Which solvable potential comes closest to a sum of inverse powers?

In the continuum in three dimensions, H = −∇² + V(r) (ħ = 1, mass ½), with V(r) = −4/√r + 0.5/r. With n radial nodes, bound the levels (n = 0, ℓ = 0), (n = 0, ℓ = 2), (n = 1, ℓ = 1) and (n = 2, ℓ = 0) by pointwise comparison with solvable potentials. Errors, in brackets, are relative to the binding energy.

Bounds are rounded outwards (lower ones down, upper ones up). Errors and the gap come from the printed numbers.

Let U be V plus the centrifugal term. If U − W ≥ c everywhere, min–max puts each level above c plus W's level, and U − W ≤ c puts it below. Each c is proved in interval arithmetic, for rounded parameters. Only some of the forms tried are listed. On each side the last is the best, leaving aside any that barely improves on a simpler one. Errors are measured from the middle of the node count's interval.

For n = 0, ℓ = 0, U = −4/√r + 0.5/r, and a validated node count gives −2.3449 < E < −2.3448.
- The Coulomb form, W = s(s − 1)/r² − b/r, has the level −b²/(2n + 2s)². With s = 1 and b = 1.68: W = −1.68/r and U − W ≥ −1.835, tightest at r ≈ 1.2. Adding −(1.68/2)² ≈ −0.706 gives E ≥ −2.55 (8.7%).
- The Pöschl–Teller form, W = α²s(s − 1)/sinh²(αr) − α²b(b + 1) sech²(αr), has the level −α²(b − s − 2n)² if b > s + 2n. With α = 0.76, s = 0.83 and b = 1.54: W = −0.08149936/sinh²(0.76r) − 2.25934016 sech²(0.76r) and U − W ≥ −2.168, tightest at r ≈ 0.44 and 2.0. Adding −(0.76·0.71)² ≈ −0.291 gives E ≥ −2.46 (4.9%).
- From below, the search found no gain from moving s away from 1 in the Coulomb form.
- The pseudoharmonic form, W = s(s − 1)/r² + b²r², has the level b(4n + 2s + 1). With s = 1.01 and b = 0.393: W = 0.0101/r² + 0.154449r² and U − W ≤ −3.197, tightest at r ≈ 2.0. Adding 0.393·3.02 ≈ 1.187 gives E ≤ −2.01 (14%).
- Pöschl–Teller, with α = 0.29, s = 1.01 and b = 5.98: W = 0.00084941/sinh²(0.29r) − 3.51036764 sech²(0.29r) and U − W ≤ 0.002, tightest at r ≈ 1.7 and ∞. Adding −(0.29·4.97)² ≈ −2.077 gives E ≤ −2.07 (12%).
- The trigonometric Rosen–Morse form, W = s(s − 1)α²/sin²(αr) − bα cot(αr), has the level −b²/(2n + 2s)² + α²(n + s)² inside a wall at π/α. With α = 0.44, s = 1.22 and b = 1.92: W = 0.05196224/sin²(0.44r) − 0.8448 cot(0.44r) and U − W ≤ −1.9641, tightest at r ≈ 0.55 and 2.3. Adding 0.5368² − (1.92/2.44)² ≈ −0.3310 gives E ≤ −2.295 (2.1%).
The gap is 7.0%. This is how far the two best curves lie from U:
r | 0.39 | 0.86 | 1.6 | 2.7 | 4
probability inside r | 2% | 15% | 50% | 86% | 98%
Pöschl–Teller, below | 0.018 | 0.117 | 0.024 | 0.069 | 0.314
trigonometric Rosen–Morse, above | 0.066 | 0.024 | 0.015 | 0.005 | 0.127

For n = 0, ℓ = 2, U = −4/√r + 0.5/r + 6/r², and a validated node count gives −1.29731 < E < −1.29730.
- Coulomb, with s = 3 and b = 3.83: W = 6/r² − 3.83/r and U − W ≥ −0.9238, tightest at r ≈ 4.7. Adding −(3.83/6)² ≈ −0.4075 gives E ≥ −1.332 (2.7%).
- Pöschl–Teller, with α = 0.18, s = 2.35 and b = 4.83: W = 0.102789/sinh²(0.18r) − 0.91234836 sech²(0.18r) and U − W ≥ −1.10604, tightest at r ≈ 3.1 and 6.6. Adding −(0.18·2.48)² ≈ −0.19927 gives E ≥ −1.3054 (0.62%).
- Kratzer, with s = 5.65 and b = 12.5: W = 26.2725/r² − 12.5/r and U − W ≤ 0.0032, tightest at r ≈ 4.7. Adding −(12.5/11.3)² ≈ −1.2237 gives E ≤ −1.220 (6.0%).
- Pöschl–Teller, with α = 0.094, s = 3.01 and b = 14.8: W = 0.0534586836/sinh²(0.094r) − 2.06621024 sech²(0.094r) and U − W ≤ 0.0001, tightest at r ≈ 5.4. Adding −(0.094·11.79)² ≈ −1.2282 gives E ≤ −1.228 (5.3%).
- Trigonometric Rosen–Morse, with α = 0.11, s = 3.46 and b = 4.46: W = 0.10299036/sin²(0.11r) − 0.4906 cot(0.11r) and U − W ≤ −1.02451, tightest at r ≈ 3.1 and 6.8. Adding 0.3806² − (4.46/6.92)² ≈ −0.27054 gives E ≤ −1.2950 (0.18%).

For n = 1, ℓ = 1, U = −4/√r + 0.5/r + 2/r², and a validated node count gives −1.22642 < E < −1.22641.
- Coulomb, with s = 2 and b = 3.83: W = 2/r² − 3.83/r and U − W ≥ −0.924, tightest at r ≈ 4.7. Adding −(3.83/6)² ≈ −0.407 gives E ≥ −1.34 (9.3%).
- Pöschl–Teller, with α = 0.21, s = 1.49 and b = 5.01: W = 0.03219741/sinh²(0.21r) − 1.32785541 sech²(0.21r) and U − W ≥ −1.1552, tightest at r ≈ 1.6 and 7.4. Adding −(0.21·1.52)² ≈ −0.1019 gives E ≥ −1.258 (2.6%).
- Pseudoharmonic, with s = 2.01 and b = 0.071: W = 2.0301/r² + 0.005041r² and U − W ≤ −1.674, tightest at r ≈ 8.0. Adding 0.071·9.02 ≈ 0.640 gives E ≤ −1.03 (16%).
- Pöschl–Teller, with α = 0.071, s = 2.01 and b = 18.6: W = 0.0102337341/sinh²(0.071r) − 1.83774696 sech²(0.071r) and U − W ≤ 0.012, tightest at r ≈ 7.1. Adding −(0.071·14.59)² ≈ −1.073 gives E ≤ −1.06 (14%).
- Trigonometric Rosen–Morse, with α = 0.12, s = 2.48 and b = 3.97: W = 0.05285376/sin²(0.12r) − 0.4764 cot(0.12r) and U − W ≤ −1.06558, tightest at r ≈ 1.8 and 8.3. Adding 0.4176² − (3.97/6.96)² ≈ −0.15097 gives E ≤ −1.2165 (0.81%).

For n = 2, ℓ = 0, U = −4/√r + 0.5/r, and a validated node count gives −1.1506 < E < −1.1505.
- Coulomb, with s = 1 and b = 3.85: W = −3.85/r and U − W ≥ −0.92, tightest at r ≈ 4.7. Adding −(3.85/6)² ≈ −0.412 gives E ≥ −1.34 (16%).
- Pöschl–Teller, with α = 0.27, s = 0.68 and b = 5.52: W = −0.01586304/sinh²(0.27r) − 2.62370016 sech²(0.27r) and U − W ≥ −1.217, tightest at r ≈ 0.50 and 7.6. Adding −(0.27·0.84)² ≈ −0.051 gives E ≥ −1.27 (10%).
- Pseudoharmonic, with s = 1.01 and b = 0.053: W = 0.0101/r² + 0.002809r² and U − W ≤ −1.495, tightest at r ≈ 10. Adding 0.053·11.02 ≈ 0.584 gives E ≤ −0.91 (21%).
- Pöschl–Teller, with α = 0.055, s = 1.01 and b = 22.7: W = 0.0000305525/sinh²(0.055r) − 1.62741975 sech²(0.055r) and U − W ≤ 0.009, tightest at r ≈ 9.3 and ∞. Adding −(0.055·17.69)² ≈ −0.947 gives E ≤ −0.93 (19%).
- Trigonometric Rosen–Morse, with α = 0.14, s = 1.51 and b = 3.13: W = 0.01509396/sin²(0.14r) − 0.4382 cot(0.14r) and U − W ≤ −1.1534, tightest at r ≈ 0.86 and 9.3. Adding 0.4914² − (3.13/7.02)² ≈ 0.0427 gives E ≤ −1.110 (3.5%).

By these comparisons, the step from (n = 0, ℓ = 2) up to (n = 1, ℓ = 1) is between 0.037 and 0.089, which proves their order.